Local energies of the spin-3/2 XXZ bond-alternating chain with single-ion anisotropy

Each cell n ∈ ℤ has spins aₙ and bₙ of length 3/2 (ħ = 1), and

H = Σₙ [aˣₙbˣₙ + aʸₙbʸₙ + 1.5 aᶻₙbᶻₙ + 2 (bˣₙaˣₙ₊₁ + bʸₙaʸₙ₊₁) + 3 bᶻₙaᶻₙ₊₁ − 0.25 [(aᶻₙ)² + (bᶻₙ)²]].

Bound the ground-state energy per cell, e, by Barta's inequality with Jastrow functions.

Bounds are rounded outwards (lower ones down, upper ones and ⟨H⟩ up). Gaps come from the printed bounds.

Turning every aₙ by π about z leaves no positive off-diagonal element. The ground state is then nonnegative, so for any ψ > 0, e is an average of the local energy Hψ/ψ per cell over configurations, and at least its minimum. For spins of length s and z component m, put ψ = φ Π √binomial(2s, s + m). A step from m to m ± 1 then contributes s ∓ m in place of a square root. A pattern lists the sites in the order a₁, b₁, a₂, … and repeats. Single and double arrows are m = ±½ and ±3/2.

For φ = 1 the local energy is 9 on ⇑⇑, −1.75 on ⇑↑, −13 on ⇑↓, −24.75 on ⇑⇓ and −8.75 on ↑↓, and a search of all patterns finds nothing lower than −24.75.

For φ = Πₙ u^((aᶻₙ)² + (bᶻₙ)²), lowering aᶻₙ and raising bᶻₙ multiplies φ by u^(−2aᶻₙ + 2bᶻₙ + 2); lowering bᶻₙ and raising aᶻₙ₊₁, by u^(−2bᶻₙ + 2aᶻₙ₊₁ + 2) (with the values before the move).

pattern | local energy | at u = 3/2
⇑⇑ | 9 | 9.0000
⇑↑ | −1.75 | −1.7500
⇑↓ | −4 − 9u⁻² | −8.0000
⇑⇓ | −11.25 − 13.5u⁻⁴ | −13.9167
↑↑ | 1 − 6u² | −12.5000
↑↓ | −7.25 − 1.5u⁴ | −14.84375

Each piece of the local energy depends on at most two consecutive spins, so a configuration is a path through overlapping words, and the lowest is a cycle. The table shows a few, including the lowest from a search of them all, the pattern ↑↓, so e ≥ −14.84375.

For φ = Πₙ u^((aᶻₙ)² + (bᶻₙ)²) v^(2 aᶻₙbᶻₙ) w^(2 bᶻₙaᶻₙ₊₁), lowering aᶻₙ and raising bᶻₙ multiplies φ by u^(−2aᶻₙ + 2bᶻₙ + 2) v^(2aᶻₙ − 2bᶻₙ − 2) w^(−2bᶻₙ₋₁ + 2aᶻₙ₊₁); lowering bᶻₙ and raising aᶻₙ₊₁, by u^(−2bᶻₙ + 2aᶻₙ₊₁ + 2) v^(−2aᶻₙ + 2bᶻₙ₊₁) w^(2bᶻₙ − 2aᶻₙ₊₁ − 2).

pattern | local energy | at u = 25/24, v = 13/15, w = 11/15
⇑⇑ | 9 | 9.0000
⇑↑ | 2.75 − 1.5w² − 3v² | −0.3100
⇑↓ | −4 − 3u⁻²v²w⁴ − 6u⁻²v⁴w² | −6.2782
⇑⇓ | −11.25 − 4.5u⁻⁴v⁴w⁶ − 9u⁻⁴v⁶w⁴ | −12.5222
↑↓ | −1.25 − 2w² − 4v² − 0.5u⁴v⁻⁴w⁻² − u⁴v⁻²w⁻⁴ | −12.6904
⇑⇓⇓⇑ | 2.25 − 4.5u⁻⁴v⁴w⁻⁶ | −11.6143
↓⇑⇓↑ | −5.5 − 4.5u⁻⁴v²w⁴ − 3u⁻²v²w⁴ − 2v⁶ − 0.5u⁴v⁻⁶w⁻⁴ | −12.5819

With words of four spins, the search finds no cycle below the pattern ↑↓, so e ≥ −12.6904.

A matrix-product state of bond dimension 32 gives e ≤ −12.266. Each row below optimizes one factor for every product of z components of its type and of even degree. Distances count places in the order above. The factors printed above were simplified, so a row of the same type can do better. A gap is the distance to −12.266 as a fraction of that bound's depth below the infinite-temperature energy of −0.625.

products | factors | e ≥ | gap | some lowest patterns | ⟨H⟩ in ψ | time
one site | 2 | −14.175 | 16% | ⇑⇓, ↓↑, ⇓⇑ | −5.345 | 0.01 s
pairs, distance ≤ 1 | 4 | −12.534 | 2.3% | ⇑⇓, ↓↑, ⇓⇑ | −10.537 | 0.02 s
pairs, distance ≤ 2 | 6 | −12.534 | 2.3% | ⇑⇓, ↓↑, ⇓⇑ | −10.143 | 0.08 s
degree ≤ 4, distance ≤ 1 | 10 | −12.396 | 1.1% | ⇑⇓, ↓↑, ⇓⇑ | −10.740 | 0.1 s
degree ≤ 4, distance ≤ 2 | 24 | −12.366 | 0.86% | ⇑⇓, ↓↑, ⇓⇑ | −10.704 | 1 s

So local energies and that state give −12.366 ≤ e ≤ −12.266. The lower bound comes from the optimized factors of the row “degree ≤ 4, distance ≤ 2”, by a separate certificate that is not printed. For comparison, locally translation-invariant density matrices on five spins give e ≥ −12.278 (2 s), a gap of 0.012, which is 8.3 times narrower than the 0.100 of local energies. Altogether, with those density matrices, −12.278 ≤ e ≤ −12.266.